Moment hierarchy for the spin-2 Heisenberg model on the triangular lattice

Spins 2 sit on the infinite triangular lattice. Its 2D cell has one site (A), and A(1,0) is A shifted by (1,0) cells. Each cell's three bonds are equivalent, with J = 1: A–A(1,0), A–A(0,1), A–A(1,−1).
H = Σ J Sᵢ·Sⱼ counts each bond once, with ħ = 1. Bound the ground-state energy per site, e.

Bounds and proved ranges are rounded outwards (lower ends down, upper ends up), and a tiny safety margin can shift even round values. Gaps and percentages come from the printed numbers.

Let c be the mean of ⟨S·S⟩ over the bonds. Then e = 3c. Squares give a first bound. Their four-spin terms cancel by S×S = iS, and an unbonded pair is given its extreme S·S.
Let S be A's spin, and L the sum over A(1,0), A(−1,0), A(0,1), A(0,−1), A(1,−1), A(−1,1). For U = −9S − 2L + iS×L and V = 18 + S·L,
  0 ≤ U†·U + V² = 810 + 85S·L + 10L².
On average S·L = 6c and L² ≤ 108 + 12c, so 630c ≥ −1890.
Multiplying by 0.004762 gives e ≥ −9.00018 + R, with the remainder R = −0.00006 c. Since c ≤ 4, R ≥ −0.00024. So e ≥ −9.0005.

Any state bounds e from above. These repeat a unit along the given cell vectors, perhaps with commuting or disjoint gates on top, so that interval arithmetic can evaluate them on the infinite lattice.
optimized unit | repeated by | e ≤
three unentangled spins | (1,1) (1,−2) | −6 + 10⁻⁶
three spins with 9 commuting gates exp(−iθSᶻSᶻ), one a bond, in local axes | (1,1) (1,−2) | −6.5085
one 6-site cluster | (3,−3) (1,1) | −6.2964
one 6-site cluster joined by three 2-site gates | (3,−3) (1,1) | −6.4296

The matrix ⟨P†Q⟩ over any list of operators is positive semidefinite in every state. A ground state averaged over symmetries keeps its energy, so entries can be equated under translations and 12 point operations, and many vanish or coincide by spin symmetries and time reversal. Optimizing over the remaining entries, or moments, is a semidefinite program, whose dual certificate is verified in interval arithmetic. The list is centred on A, with 1 included, and reach is the sum of an operator's sites' distances from the centre, in bonds. For example, with A, A(1,0), A(−1,0) as sites 0 to 2, the matrix's real part, summed over components, includes
P \ Q | S₀ | S₁ | S₂ | iS₀×S₁ | iS₀×S₂
S₀ | 6 | c | c | −c | −c
S₁ | c | 6 | ⟨S₁·S₂⟩ | c | 0
S₂ | c | ⟨S₁·S₂⟩ | 6 | 0 | c
iS₀×S₁ | −c | c | 0 | 36 − c − ⟨(S₀·S₁)²⟩ | 6⟨S₁·S₂⟩ − Re⟨(S₀·S₁)(S₀·S₂)⟩
iS₀×S₂ | −c | 0 | c | 6⟨S₁·S₂⟩ − Re⟨(S₀·S₁)(S₀·S₂)⟩ | 36 − c − ⟨(S₀·S₂)²⟩

rung | operators added (how many) | moments | e ≥ | relative gap to −6.5085 | seconds
1 | Sᵢ to reach 1 (7) | 3 | −9.0001 | 38% | <0.1
2 | Sᵢ to reach 5 (91) | 35 | −9.0001 | 38% | <0.1
3 | Sᵢ·Sⱼ on bonds to reach 9 (210) | 175 | −9.0001 | 38% | 0.6
4 | Sᵢ×Sⱼ on bonds to reach 6 (90) | 286 | −6.9930 | 7.4% | 2
5 | rank-2 SᵢSⱼ on bonds to reach 9 (210) | 446 | −6.9930 | 7.4% | 3
6 | products of spins two steps apart to reach 3 (135) | 987 | −6.8353 | 5.0% | 6
7 | three-spin products to reach 2 (60) | 1205 | −6.7788 | 4.2% | 6
8 | Sᵢ·Sⱼ on bonds to reach 12 (342); Sᵢ×Sⱼ on bonds to reach 9 (210); rank-2 SᵢSⱼ on bonds to reach 13 (420); products of spins two steps apart to reach 4 (261); three-spin products to reach 3 (156) | 2604 | −6.7435 | 3.6% | 50
Rank 2 is the symmetric traceless part of the tensor product, and pairs two steps apart get all three products. Three-spin products live on connected triples, as Sᵢ(Sⱼ·Sₖ) and Sᵢ·(Sⱼ×Sₖ).

Starting from rung 7's −6.7788, each group of operators is either dropped or extended by one shell, and the extensions' gains were used to choose rung 8:
operators | e ≥ if dropped | next reach (how many) | moments | e ≥ if extended
Sᵢ | −6.8917 | 6 (127) | 1322 | −6.7759
Sᵢ·Sⱼ on bonds | −6.8281 | 10 (240) | 1244 | −6.7788
Sᵢ×Sⱼ on bonds | −6.8775 | 7 (132) | 1205 | −6.7731
rank-2 SᵢSⱼ on bonds | −6.7788 | 10 (240) | 1321 | −6.7788
products of spins two steps apart | −6.8263 | 4 (261) | 1464 | −6.7708
three-spin products | −6.8353 | 3 (156) | 1505 | −6.7594
Dropping Sᵢ costs most, 0.1129 or 42% of that rung's gap. Of the extensions that were run, that of three-spin products gains most, 0.0194 or 7.2% of that rung's gap.

Rung 8 raises the −9.0005 worked out above to −6.7435, with a separate certificate that isn't printed. So −6.7435 ≤ e ≤ −6.5085, which is 0.5085 to 0.7435 below the unentangled state's −6. Diagonalizing 8 sites with periods (3,−2) (1,2) gives an uncertified −5.0000, which the upper bound rules out for the infinite lattice. Minimizing and maximizing a mean under rung 7 and e ≤ −6.5085 bounds it too.
symmetry-averaged mean | rung 8, uncertified | proved range
S·S on A–A(1,1) (2 steps) | 3.588 | 2.480 to 3.967
S·S on A–A(2,0) (2 steps) | −1.654 | −2.123 to −0.357 (valid, but the solve stopped short)
S·S on A–A(2,1) (3 steps) | −1.779 | −2.116 to −0.951
S·S on A–A(3,0) (3 steps) | 3.378 | ≥ 1.097 (valid, but the solve stopped short)
S·S on A–A(2,2) (4 steps) | 3.435 | ≥ 0.668